Local energies of the spin-1 XXZ two-sublattice chain with a staggered field along z

Each cell n ∈ ℤ has spins aₙ and bₙ of length 1 (ħ = 1), and

H = Σₙ [aˣₙbˣₙ + aʸₙbʸₙ + bˣₙaˣₙ₊₁ + bʸₙaʸₙ₊₁ − 0.5 (aᶻₙbᶻₙ + bᶻₙaᶻₙ₊₁) + 0.1 aᶻₙ − 0.1 bᶻₙ].

Bound the ground-state energy per cell, e, by Barta's inequality with Jastrow functions.

Bounds are rounded outwards (lower ones down, upper ones and ⟨H⟩ up), but a fraction's decimal after ≈ is rounded to the nearest. Gaps come from the printed bounds.

Turning every aₙ by π about z leaves no positive off-diagonal element. The ground state is then nonnegative, so for any ψ > 0, e is an average of the local energy Hψ/ψ per cell over configurations, and at least its minimum. For spins of length s and z component m, put ψ = φ Π √binomial(2s, s + m). A step from m to m ± 1 then contributes s ∓ m in place of a square root. A pattern lists the sites in the order a₁, b₁, a₂, … and repeats. In patterns, +, 0 and − are m = 1, 0 and −1.

For φ = 1 the local energy is −1 on ++, −1.9 on +0, −2.8 on +−, −2.1 on 0+, −3.2 on −+ and −2.65 on 0+−+, and a search of all patterns finds nothing lower than −3.2.

For φ = Πₙ u^(bᶻₙ) v^((aᶻₙ)² + (bᶻₙ)²), lowering aᶻₙ and raising bᶻₙ multiplies φ by u v^(−2aᶻₙ + 2bᶻₙ + 2); lowering bᶻₙ and raising aᶻₙ₊₁, by u⁻¹ v^(−2bᶻₙ + 2aᶻₙ₊₁ + 2) (with the values before the move).

pattern | local energy | at u = 16/15, v = 12/11
++ | −1 | −1.0000
+0 | 0.1 − 2u | −2.0333
+− | 1.2 − 4uv⁻² | −2.3852
0+ | −0.1 − 2u⁻¹ | −1.9750
00 | −u⁻¹v² − uv² | −2.3851
−+ | 0.8 − 4u⁻¹v⁻² | −2.3510

Each piece of the local energy depends on at most two consecutive spins, so a configuration is a path through overlapping words, and the lowest is a cycle. The table shows a few, including the lowest from a search of them all, the pattern +−, so e ≥ −322/135 ≈ −2.3852.

A matrix-product state of bond dimension 32 gives e ≤ −2.087. Each row below optimizes one factor for every product of z components of its type, but for the conserved total, whose factor affects only ⟨H⟩ and is tuned for that. Distances count places in the order above. The factors printed above were simplified, so a row of the same type can do better. A gap is the distance to −2.087 as a fraction of |e| ≈ 2.087.

products | factors | e ≥ | gap | some lowest patterns | ⟨H⟩ in ψ | time without ⟨H⟩
one site | 3 | −2.378 | 14% | +−, 00, −+ | −1.988 | 0.01 s
pairs, distance ≤ 1 | 5 | −2.210 | 5.9% | 00, −+, +0−+0− | −2.030 | 0.01 s
pairs, distance ≤ 2 | 7 | −2.168 | 3.9% | +−, 00, −+ | −2.044 | 0.02 s
pairs, distance ≤ 3 | 9 | −2.141 | 2.6% | 00, −+, +0−−0+ | −2.063 | 0.1 s
degree ≤ 4, distance ≤ 1 | 11 | −2.209 | 5.8% | 00, −+, ++−− | −2.032 | 0.05 s
degree ≤ 4, distance ≤ 2 | 27 | −2.160 | 3.5% | +−, 00, −+ | −2.033 | 0.1 s

So local energies and that state give −2.141 ≤ e ≤ −2.087. The lower bound comes from the optimized factors of the row “pairs, distance ≤ 3”, by a separate certificate that is not printed. For comparison, locally translation-invariant density matrices on six spins give e ≥ −2.120 (0.9 s), a gap of 0.033, which is 1.6 times narrower than the 0.054 of local energies. Altogether, with those density matrices, −2.120 ≤ e ≤ −2.087.